Band minimum with Rashba spin–orbit coupling, in a rectangular lattice with plane group pg

A spin-½ particle in the infinite plane has H = p² + p₁σy − p₂σx + V, where p₁ and p₂ are the components of −i∇ along ∇x and across it (on the side of ∇y), and

V = C₁ + C₂ − 0.6 C₃
C₁ = cos x
C₂ = sin x cos y
C₃ = sin 2y

The coordinates are the phases bᵢ·r of the cell's reciprocal basis, so ∇² = ∂x² + 2∂y², with energies in units of ħ²b₁²/2m. Reciprocal vectors G = (h, j) have integer entries, and |G|² = h² + 2j². Bound its least energy E₁ over all Bloch vectors.

Bounds are rounded outwards (lower ones down, upper ones up), and squared distances are rounded up. Percentages come from the printed numbers.

Term by term V ≥ −(1×1 + 1×1 + 0.6×1) = −2.6, and subdividing the cell proves V ≥ v = −1.86. First bound E₀, the least energy of p² + V, whose eigenfunction is positive and so fully symmetric.

function | t = p² | mean square
f₁ = 1 | 0 | 1
f₂ = cos x | 1 | 1/2
f₃ = sin x cos y | 3 | 1/4
f₄ = cos 2x | 4 | 1/2
f₅ = sin 2x cos y | 6 | 1/4
f₆ = sin 2y | 8 | 1/2
f₇ = cos x sin 2y | 9 | 1/4

C₁f₁ = f₂
C₂f₁ = f₃
C₃f₁ = f₆
Vf₁ = f₂ + f₃ − 0.6 f₆
C₁f₂ = (1/2) f₁ + (1/2) f₄
C₂f₂ = (1/2) f₅
C₃f₂ = f₇
Vf₂ = 0.5 f₁ + 0.5 f₄ + 0.5 f₅ − 0.6 f₇

Orthogonal to f₁ and f₂, p² + V ≥ t + v ≥ 3 − 1.86 = 1.14. So E = −0.536 is a lower bound if the Schur complement of p² + V − E on f₁ and f₂ is nonnegative. Each other function lowers that by at most the product of its couplings over t + v − E, which leaves [[a, b], [b, c]], with
a = 0.536 − 0.25/1.676 − 0.18/6.676 ≥ 0.3598
c = 0.768 − 0.125/2.676 − 0.0625/4.676 − 0.09/7.676 ≥ 0.6961
b = 0.5
As a > 0 and ac ≥ b², E₀ ≥ −0.536. From above, f₁ + u f₂ has energy (u + 0.5 u²)/(1 + 0.5 u²), and u = −0.73 gives E₀ ≤ −0.366. More functions give −0.4625 ≤ E₀ ≤ −0.4624.

Without V the least energy is min [p² − |p|] = −0.25, so E₁ ≥ −2.110. Multiplying the minimizing spinor plane wave by that eigenfunction gives E₁ ≤ E₀ − 0.25 ≤ −0.712. Completing squares, H = (p₁ + 0.5σy)² + (p₂ − 0.5σx)² − 0.5 + V. A gauge field, even a matrix one, can't bring the kinetic energy below that of the spinor's modulus, so this diamagnetic inequality gives E₁ ≥ E₀ − 0.5 ≥ −0.963. Or give a share s of p² to the spin terms and the rest to V, and add the two parts' least energies. These rows include the best of s = 0.1, 0.2, …, 0.9:

s | spin part ≥ | lattice part ≥ | E₁ ≥
0.4 | −0.625 | −0.617 | −1.242
0.6 | −0.417 | −0.739 | −1.156
0.8 | −0.313 | −0.946 | −1.259

V's symmetries, with the spin turned to match, and time reversal leave 1/4 of the zone, a quadrilateral with corners Γ = (0, 0), X = (1/2, 0), Y = (0, 1/2) and S = (1/2, 1/2). Keep 130 spinor waves, and use H ≥ p² − |p| − 1.86 on the rest, with |p| ≥ |G| − max |k|, in a Schur complement at energy 0.8, to get a lower matrix. Cut the domain into cells, and let μ be the lower matrix's least eigenvalue at k, which is at most the lowest band there. For any point c, μ − |k − c|² is concave in k, so its least value at the corners bounds the whole cell. With rounded entries, eight triangles give E₁ ≥ −0.866:

corners | μ there | c | squared distance to c | least difference
Γ, (0, 1/4), (1/4, 1/4) | −0.700, −0.836, −0.843 | (0.14, 0.25) | 0.145, 0.020, 0.013 | −0.856
Γ, X, (1/4, 1/4) | −0.700, −0.731, −0.843 | (0.28, 0.19) | 0.151, 0.121, 0.009 | −0.852
(0, 1/4), Y, (1/4, 1/4) | −0.836, −0.778, −0.843 | (0.14, 0.32) | 0.030, 0.085, 0.022 | −0.866
(1/4, 1/4), Y, (1/4, 1/2) | −0.843, −0.778, −0.779 | (0.17, 0.33) | 0.020, 0.087, 0.065 | −0.865
(1/4, 1/4), (1/4, 1/2), S | −0.843, −0.779, −0.779 | (0.33, 0.33) | 0.020, 0.065, 0.087 | −0.866
(1/4, 1/4), X, (1/2, 1/4) | −0.843, −0.731, −0.850 | (0.39, 0.24) | 0.020, 0.128, 0.013 | −0.863
(1/4, 1/4), (1/2, 1/4), (3/8, 3/8) | −0.843, −0.850, −0.839 | (0.39, 0.27) | 0.021, 0.013, 0.023 | −0.864
(3/8, 3/8), (1/2, 1/4), S | −0.839, −0.850, −0.779 | (0.46, 0.3) | 0.019, 0.007, 0.082 | −0.861

Ritz's value at about (0.500, 0.289), found by the bisection below, gives E₁ ≤ −0.851587. The slack is the distance to the best upper bound, as a share of E₀ − E₁ ≈ 0.389. Now bisect the worst cell repeatedly, each half keeping its parent's bound if that is better. Here the corner values and distances aren't rounded.

method | E₁ ≥ | slack | time
diamagnetic | −0.963 | 29% | –
sharing, s = 0.6 | −1.156 | 78% | –
two triangles | −0.930 | 20% | 28 ms
eight triangles | −0.864 | 3.2% | 0.2 s
30 triangles | −0.85205 | 0.12% | 0.6 s
120 triangles | −0.851609 | 0.0057% | 3.1 s

So −0.851609 ≤ E₁ ≤ −0.851587. At Γ the band is at least −0.700, so the minimum isn't there. The spin terms gain between 1.55 and 1.56 times what they do without V. At other couplings:

spin–orbit terms times | E₀ − E₁ | without V | a near-best k
0.5 | [0.102, 0.103] | 0.063 | (0, 0.17)
1 | [0.389, 0.390] | 0.250 | (0.50, 0.29)
1.5 | [0.790, 0.791] | 0.563 | (0.50, 0.41)